Ising model on the square-octagon lattice, with J₁, J₂, J₄, J₅ and h

The infinite square-octagon lattice consists of the integer points (x, y) with exactly one coordinate divisible by 3, with metric R² = x² + y². Each site has a spin σ = ±1, and H = Σ J σᵢσⱼ − Σ h σᵢ, counting each pair once, with couplings labelled by symmetry class.

class | R² | example | pairs per site
1 | 1 | (1,0) to (2,0) | 1/2
2 | 2 | (1,0) to (0,1) | 1
4 | 5 | (2,0) to (0,1) | 2
5 | 8 | (2,0) to (0,2) | 1

Bound the ground-state energy per site, E₀, for (J₁, J₂, J₄, J₅, h) = (4, −1, 2, 2, 12), (5, 2, 1, −1, 2), (10, 1, 8, 5, 32), (8, 4, 1, −3, 8), (8, −2, 2, 8, 11) and (5, 2, 1, 1, 1).

With spatial averages M = ⟨σ⟩ and C = ⟨σᵢσⱼ⟩, the energy per site is E = (1/2)J₁C₁ + J₂C₂ + 2J₄C₄ + J₅C₅ − hM. An inequality that holds in every state of a small cluster can be averaged over all the cluster's symmetry images. That makes it a linear constraint on these moments in any configuration, periodic or not. Below, a, b, c, … are the values on a cluster's sites, in order, and brackets give the classes of their pairs. Each step adds a constraint that the last optimum violates, and minimizes E again. The steps were picked from a wider search, with the final certificate known.

For (4, −1, 2, 2, 12), E = −12M + 2C₁ − C₂ + 4C₄ + 2C₅. Term by term, E ≥ −21 at the moments (M, C₁, C₂, C₄, C₅) = (1, −1, 1, −1, −1).
On the pair a (2,0), b (0,1) [in class 4], L₁ = ⟨(1−a)(1−b)⟩ = 1 − 2M + C₄ ≥ 0. It was −2 at the last optimum; now linear programming gives E ≥ −13 at (1, −1, 1, 1, −1).
On (2,0), (0,2) [in class 5], L₂ = ⟨(1−a)(1−b)⟩ = 1 − 2M + C₅ ≥ 0. It was −2; now E ≥ −9 at (1, −1, 1, 1, 1).
On (1,0), (2,0) [in class 1], L₃ = ⟨(1−a)(1−b)⟩ = 1 − 2M + C₁ ≥ 0. It was −2, but (0, −1, 1, −1, −1) still reaches −9.
On the triangle a (1,0), b (2,0), c (0,2) [ab in class 1; ac in 4; bc in 5], ⟨(a+b+c)²⟩ = 3 + 2C₁ + 2C₄ + 2C₅ ≥ 1, as the sum is odd, so L₄ = 1 + C₁ + C₄ + C₅ ≥ 0. It was −2; now E ≥ −23/3 at (1/3, −1/3, 1, −1/3, −1/3).
On a (1,0), b (0,1), c (3,1), d (0,2), e (3,2) [bd, ce in 1; ab in 2; ac, ad in 4; ae in 5; bc, de in a further class 6′, with R² = 9; be, cd in a further class 7, with R² = 10], ⟨(2a−b+c+d+e−1)²⟩ = 9 − 8M − 4C₂ + 8C₄ + 4C₅ ≥ 1, so L₅ = 2 − 2M − C₂ + 2C₄ + C₅ ≥ 0. It was −2/3; now E ≥ −7 at (1/2, 0, 1, 0, 0).
The certificate is E + 7 = 2L₁ + L₂ + 2L₃ + L₅, in which no term is negative. From above, a search of periodic cells suggests σ = −1 only at (0,−1), (−1,0), (1,0), (0,1), with periods (6,0), (0,6) (16-site cell). Per cell 4 of 8, 0 of 16, 16 of 32 and 8 of 16 pairs are antiparallel, which matches the optimum, so E₀ = −7.
Relative to the ordering energy (a uniformly random configuration’s energy minus this one’s), 7, the gap went 200%, 86%, 29%, 29%, 9.5%, 0, and dropping one constraint reopens it to 57% (L₁), 29% (L₂), 29% (L₃) or 9.5% (L₅). For general couplings the multipliers are (h − J₁ − 2J₅)/2 on L₁, (2J₅ + h − J₁ − 4J₄)/4 on L₂, J₁/2 on L₃, (J₁ + 4J₄ + 2J₅ − h)/4 on L₅ and (h − J₁ − 4J₂ − 4J₄ − 2J₅)/4 on (1 − C₂). Varying h alone, the proof holds for 12 ≤ h ≤ 16. Above 16 the structure is beaten by σ = +1 everywhere, with moments (1, 1, 1, 1, 1).

For (5, 2, 1, −1, 2), E = −2M + (5/2)C₁ + 2C₂ + 2C₄ − C₅. With L₁ to L₅, E ≥ −15/2 at (0, −1, −1, −1, 1).
On (1,0), (2,0), (0,1) [ab in 1; ac in 2; bc in 4], (a+b+c)² ≥ 1 gives L₆ = 1 + C₁ + C₂ + C₄ ≥ 0. It was −2; now E ≥ −4 at (1/2, 0, −1, 0, 1).
On (1,0), (0,1) [in class 2], L₇ = ⟨(1−a)(1−b)⟩ = 1 − 2M + C₂ ≥ 0. It was −1; now E ≥ −23/6 at (1/3, −1/3, −1/3, −1/3, 1).
On the sites of L₅, ⟨(2a+b+c+d−e−1)²⟩ = 9 − 8M + 4C₂ + 8C₄ − 4C₅ ≥ 1, so L₈ = 2 − 2M + C₂ + 2C₄ − C₅ ≥ 0. It was −2/3; now E ≥ −15/4 at (1/4, −1/2, −1/2, 0, 1).
On the sites of L₄, (a+b−c)² ≥ 1 gives L₉ = 1 + C₁ − C₄ − C₅ ≥ 0. It was −1/2; now E ≥ −7/2 at (2/7, −3/7, −3/7, −1/7, 5/7).
The certificate is E + 7/2 = (1/2)L₃ + (3/2)L₆ + (1/2)L₈ + (1/2)L₉. Take σ = −1 only where x + y ≡ 0 mod 2 (8-site cell). Per cell 4 of 4, 0 of 8, 16 of 16 and 0 of 8 pairs are antiparallel, and the moments are (0, −1, 1, −1, 1), so E₀ = −7/2.
Relative to the ordering energy, 7/2, the gap went 114%, 14%, 9.5%, 7.1%, 0, and dropping one constraint reopens it to 5.7% (L₃), 57% (L₆), 9.5% (L₈) or 7.1% (L₉). The simpler choice of σ = −1 only where y ≡ 1 mod 3 (4-site cell) has moments (1/2, 0, 0, 0, 0), so the certificate's nonzero terms are L₆ = 1, L₈ = 1 and L₉ = 1, and it lies (3/2)·1 + (1/2)·1 + (1/2)·1 = 5/2 above the lower bound.

For (10, 1, 8, 5, 32), E = −32M + 5C₁ + C₂ + 16C₄ + 5C₅. With L₁ to L₉, E ≥ −59/3 at (1/3, −1/3, −1/3, −1/3, −1/3).
On a (1,0), b (2,0), c (0,1), d (0,2) [ab, cd in 1; ac in 2; ad, bc in 4; bd in 5], ⟨(a+b+c+d−1)²⟩ = 5 − 8M + 4C₁ + 2C₂ + 4C₄ + 2C₅ ≥ 1, so L₁₀ = 2 − 4M + 2C₁ + C₂ + 2C₄ + C₅ ≥ 0. It was −4/3; now E ≥ −87/5 at (2/5, −1/5, 3/5, −1/5, −1/5).
On (1,0), (0,1), (3,1) [ab in 2; ac in 4; bc in 6′], (a−b+c)² ≥ 1 gives 1 − C₂ + C₄ − C₆′ ≥ 0. On a (1,0), b (2,0), c (0,2), d (3,2) [ab in 1; ac, bd in 4; ad, bc in 5; cd in 6′], ⟨(a+b+c+d−1)²⟩ = 5 − 8M + 2C₁ + 4C₄ + 4C₅ + 2C₆′ ≥ 1, so 2 − 4M + C₁ + 2C₄ + 2C₅ + C₆′ ≥ 0. Adding these two cancels C₆′ and leaves L₁₁ = 3 − 4M + C₁ − C₂ + 3C₄ + 2C₅ ≥ 0. It was −2/5; now E ≥ −17 at (3/7, −1/7, 3/7, −1/7, −1/7).
The certificate is E + 17 = 9L₁ + L₂ + 2L₁₀ + L₁₁. Take σ = −1 only where x ≡ 0 mod 3 (4-site cell). Per cell 0 of 2, 4 of 4, 8 of 8 and 4 of 4 pairs are antiparallel, and the moments are (0, 1, −1, −1, −1), so E₀ = −17.
Relative to the ordering energy, 17, the gap went 16%, 2.4%, 0, and dropping one constraint reopens it to 35% (L₁), 4.7% (L₂), 16% (L₁₀) or 2.4% (L₁₁).

For (8, 4, 1, −3, 8), E = −8M + 4C₁ + 4C₂ + 2C₄ − 3C₅. With L₁ to L₁₁, E ≥ −57/7 at (2/7, −3/7, −3/7, −1/7, 5/7).
On a (1,0), b (2,0), c (0,1), d (3,1), e (0,2), f (3,2) [ab, ce, df in 1; ac, bd in 2; ad, ae, bc, bf in 4; af, be in 5; cd, ef in 6′; cf, de in 7], ⟨(a+2b+c+d−e+f−2)²⟩ = 13 − 20M + 4C₁ + 6C₂ + 8C₄ − 2C₅ ≥ 1, so L₁₂ = 6 − 10M + 2C₁ + 3C₂ + 4C₄ − C₅ ≥ 0. It was −2/7; now E ≥ −8 at (1/4, −3/8, −1/2, −1/8, 3/4).
On (2,0), (0,1), (2,3) [ab in 4; bc in 5; ac in 6′], (a+b−c)² ≥ 1 gives 1 + C₄ − C₅ − C₆′ ≥ 0. On a (1,0), b (2,0), c (0,1), d (3,1) [ab in 1; ac, bd in 2; ad, bc in 4; cd in 6′], ⟨(a+b+c+d−1)²⟩ = 5 − 8M + 2C₁ + 4C₂ + 4C₄ + 2C₆′ ≥ 1, so 2 − 4M + C₁ + 2C₂ + 2C₄ + C₆′ ≥ 0. Adding these two cancels C₆′ and leaves L₁₃ = 3 − 4M + C₁ + 2C₂ + 3C₄ − C₅ ≥ 0. It was −1/2; now E ≥ −15/2 at (1/4, −1/2, −1/2, 0, 1/2).
The certificate is E + 15/2 = (1/2)L₃ + (1/2)L₆ + (5/4)L₇ + (15/8)L₉ + (9/8)L₁₃. Take σ = −1 only where 2x + 3y ≡ 0, 4 mod 6 (8-site cell). Per cell 3 of 4, 6 of 8, 8 of 16 and 2 of 8 pairs are antiparallel, which matches the optimum, so E₀ = −15/2.
Relative to the ordering energy, 15/2, the gap went 8.6%, 6.7%, 0, and dropping one constraint reopens it to 2.2% (L₆), 11% (L₇), 20% (L₉) or 6.7% (L₁₃). Dropping just L₃ costs nothing. As C₁ = −1/2 + (1/2)L₃ + (1/2)L₆ − (1/4)L₇ + (1/8)L₉ − (1/8)L₁₃, any configuration within ε of E₀ has −1/2 − (1/5)ε ≤ C₁ ≤ −1/2 + ε.

For (8, −2, 2, 8, 11), E = −11M + 4C₁ − 2C₂ + 4C₄ + 8C₅. With L₁ to L₁₃, E ≥ −53/5 at (1/5, −3/5, 1, 1/5, −3/5).
On the sites of L₆, (a+b−c)² ≥ 1 gives L₁₄ = 1 + C₁ − C₂ − C₄ ≥ 0. It was −4/5; now E ≥ −10 at (0, 0, 1, 0, −1).
The certificate is E + 10 = (7/2)L₂ + 2L₄ + L₁₁ + L₁₄ + (1/2)(1 + C₅). Take σ = −1 only where y ≡ 0, 1, 5 mod 6 (8-site cell). Per cell 2 of 4, 0 of 8, 8 of 16 and 8 of 8 pairs are antiparallel, which matches the optimum, so E₀ = −10.
Relative to the ordering energy, 10, the gap went 6.0%, 0, and dropping one constraint reopens it to 30% (L₂), 13% (L₄), 2.9% (L₁₁) or 6.0% (L₁₄). For general couplings the multipliers are (J₁ + 4J₂ − 4J₄ + 2h)/4 on L₂, (J₁ + 2J₂)/2 on L₄, (4J₄ − J₁ − 4J₂)/8 on L₁₁, (J₁ − 4J₂ − 4J₄)/8 on L₁₄ and (2J₅ − J₁ − 2J₂ − h)/2 on (1 + C₅). Varying J₄ alone, the proof holds for 0 ≤ J₄ ≤ 4. Below 0 the structure is beaten by σ = −1 only where 3x + y ≡ 0, 1, 5 mod 6 (8-site cell), with moments (0, −1, −1, 1, −1). Above 4 it is beaten by σ = −1 only where x ≡ 0 mod 3 (4-site cell), with moments (0, 1, −1, −1, −1).

For (5, 2, 1, 1, 1), E = −M + (5/2)C₁ + 2C₂ + 2C₄ + C₅. With L₁ to L₁₄, E ≥ −7/2 at (0, −1, −1, 1, −1).
The certificate is E + 7/2 = (3/4)L₄ + (3/4)L₆ + (1/4)L₁₀ + (1/2)(1 + C₁) + (1 + C₂). Take σ = −1 only where 3x + y ≡ 0, 1, 5 mod 6 (8-site cell). Per cell 4 of 4, 8 of 8, 0 of 16 and 8 of 8 pairs are antiparallel, which matches the optimum, so E₀ = −7/2.
Relative to the ordering energy, 7/2, dropping one constraint reopens the gap to 29% (L₆). Dropping just L₄ or L₁₀ costs nothing. The simpler choice of σ = −1 only where x ≡ 0 mod 3 (4-site cell) has moments (0, 1, −1, −1, −1), so the certificate's nonzero term is 1 + C₁ = 2, and it lies (1/2)·2 = 1 above the lower bound.

The searches whose results were kept took 0.6 s.